An expectation value from energy bounds for a linear rotor in an axial field

(a) A linear rotor has H = L² + V with V = 4 cos θ + cos²θ, in units of its rotational constant. E₀ is its lowest energy. Enclose ⟨cos²θ⟩₀, the average in the eigenstate of energy E₀.
(b) As in (a), with V = 4 cos θ + 10 cos²θ.

Bounds are rounded outwards (lower ones down, upper ones up). Gaps and percentages come from the rounded numbers as printed.

(a) The ground state has no node, so work among functions of θ alone. Here ∇²ψ = ψ″ + ψ′ cot θ, with weight sin θ. With c = cos θ ∈ [−1, 1], V = c² + 4c.

If H + λO ≥ e, then E₀ + λ⟨O⟩₀ ≥ e. With an upper bound on E₀, each sign of λ bounds ⟨O⟩₀ from one side. Here O = c². Take ψ = 1 − 17c/12 + 7c²/12, so that ψ′ = (17/12 − 7c/6) sin θ. Averaging over the normalized measure, ⟨cⁿ⁺²⟩/⟨cⁿ⟩ = (n + 1)/(n + 3) and odd moments vanish, so ⟨c²⟩ = 1/3, ⟨c⁴⟩ = 1/5 and ⟨c⁶⟩ = 1/7. Then
  norm = ⟨49c⁴/144 − 119c³/72 + 457c²/144 − 17c/6 + 1⟩ = 49/720 + 457/432 + 1 = 287/135
  kinetic = ⟨−49c⁴/36 + 119c³/36 − 31c²/48 − 119c/36 + 289/144⟩ = −49/180 − 31/144 + 289/144 = 547/360
  potential = ⟨49c⁶/144 − 7c⁵/24 − 55c⁴/16 + 355c³/36 − 31c²/3 + 4c⟩ = 7/144 − 11/16 − 31/9 = −49/12
and E₀ ≤ (547/360 − 49/12)/(287/135) = −2769/2296 < −1.2060. That decimal is used below.

For real W(θ), integrating ‖ψ′ + Wψ‖² by parts gives H = A†A + U, with A = d/dθ + W and U = V + div W − W², where div W = W′ + W cot θ. As A†A ≥ 0, H ≥ inf U, and a number lies under U if the difference can be written with no negative term.

With λ = 1, V becomes 2c² + 4c. For W = (−c/2 − 11/10) sin θ,
  div W = −3c²/2 − 11c/5 + 1/2 and W² = −c⁴/4 − 11c³/10 − 24c²/25 + 11c/10 + 121/100
  U = c⁴/4 + 11c³/10 + 73c²/50 + 7c/10 − 71/100
  U + 513/625 = (c + 2/5)²[(c + 1)(c/4 + 13/20) + 1/25] + (1/100)(c + 1/5)² ≥ 0
so H + O ≥ −513/625 > −0.821. Hence ⟨O⟩₀ ≥ (−513/625 + 1.206) = 963/2500 > 0.385.

With λ = −1, V becomes 4c. For W = (−7c/30 − 41/30) sin θ,
  div W = −7c²/10 − 41c/15 + 7/30 and W² = −49c⁴/900 − 287c³/450 − 136c²/75 + 287c/450 + 1681/900
  U = 49c⁴/900 + 287c³/450 + 167c²/150 + 283c/450 − 1471/900
  U + 1681/960 = (c + 5/12)²[(c + 1)(49c/900 + 581/1080) + 1771/43200] + (1/32)(c + 7/10)² + (533/691200 − 17c/97200) ≥ 0
so H − O ≥ −1681/960 > −1.752. Hence ⟨O⟩₀ ≤ (−1681/960 + 1.206)/(−1) = 13081/24000 < 0.546.

So 0.385 ≤ ⟨cos²θ⟩₀ ≤ 0.546, a gap of 52% of the observable's standard deviation (0.311). Numerically (uncertified) ⟨cos²θ⟩₀ ≈ 0.4809. On the same scale the lower bound misses it by 31%, and the upper by 21%.

(b) With c = cos θ ∈ [−1, 1], V = 10c² + 4c.

Take ψ = 1 − c/2 − c²/2, so that ψ′ = (c + 1/2) sin θ. Averaging over the normalized measure, ⟨cⁿ⁺²⟩/⟨cⁿ⟩ = (n + 1)/(n + 3) and odd moments vanish, so ⟨c²⟩ = 1/3, ⟨c⁴⟩ = 1/5 and ⟨c⁶⟩ = 1/7. Then
  norm = ⟨c⁴/4 + c³/2 − 3c²/4 − c + 1⟩ = 1/20 − 1/4 + 1 = 4/5
  kinetic = ⟨−c⁴ − c³ + 3c²/4 + c + 1/4⟩ = −1/5 + 1/4 + 1/4 = 3/10
  potential = ⟨5c⁶/2 + 6c⁵ − 11c⁴/2 − 13c³ + 6c² + 4c⟩ = 5/14 − 11/10 + 2 = 44/35
and E₀ ≤ (3/10 + 44/35)/(4/5) = 109/56 < 1.947.

With λ = 8, V becomes 18c² + 4c. For W = (−13c/4 − 1/2) sin θ,
  div W = −39c²/4 − c + 13/4 and W² = −169c⁴/16 − 13c³/4 + 165c²/16 + 13c/4 + 1/4
  U = 169c⁴/16 + 13c³/4 − 33c²/16 − c/4 + 3
  U − 45/16 = 169c⁴/16 + 13c³/4 − 33c²/16 − c/4 + 3/16 = (169/16)(c² + 2c/13 − 1/8)² + (21/64)(c + 5/21)² + 83/21504 ≥ 0
so H + 8O ≥ 45/16 > 2.812. Hence ⟨O⟩₀ ≥ (45/16 − 109/56)/8 = 97/896 > 0.108.

With λ = −3, V becomes 7c² + 4c. For W = (−8c/5 − 4/5) sin θ,
  div W = −24c²/5 − 8c/5 + 8/5 and W² = −64c⁴/25 − 64c³/25 + 48c²/25 + 64c/25 + 16/25
  U = 64c⁴/25 + 64c³/25 + 7c²/25 − 4c/25 + 24/25
  U − 14/15 = (64/25)(c² + c/2 − 3/40)² + (3/125)(c + 2/3)² + 1/625 ≥ 0
so H − 3O ≥ 14/15 > 0.933. Hence ⟨O⟩₀ ≤ (14/15 − 109/56)/(−3) = 851/2520 < 0.338.

So 0.108 ≤ ⟨cos²θ⟩₀ ≤ 0.338, a gap of 96% of the observable's standard deviation (0.239). Numerically (uncertified) ⟨cos²θ⟩₀ ≈ 0.2173. On the same scale the lower bound misses it by 46%, and the upper by 51%.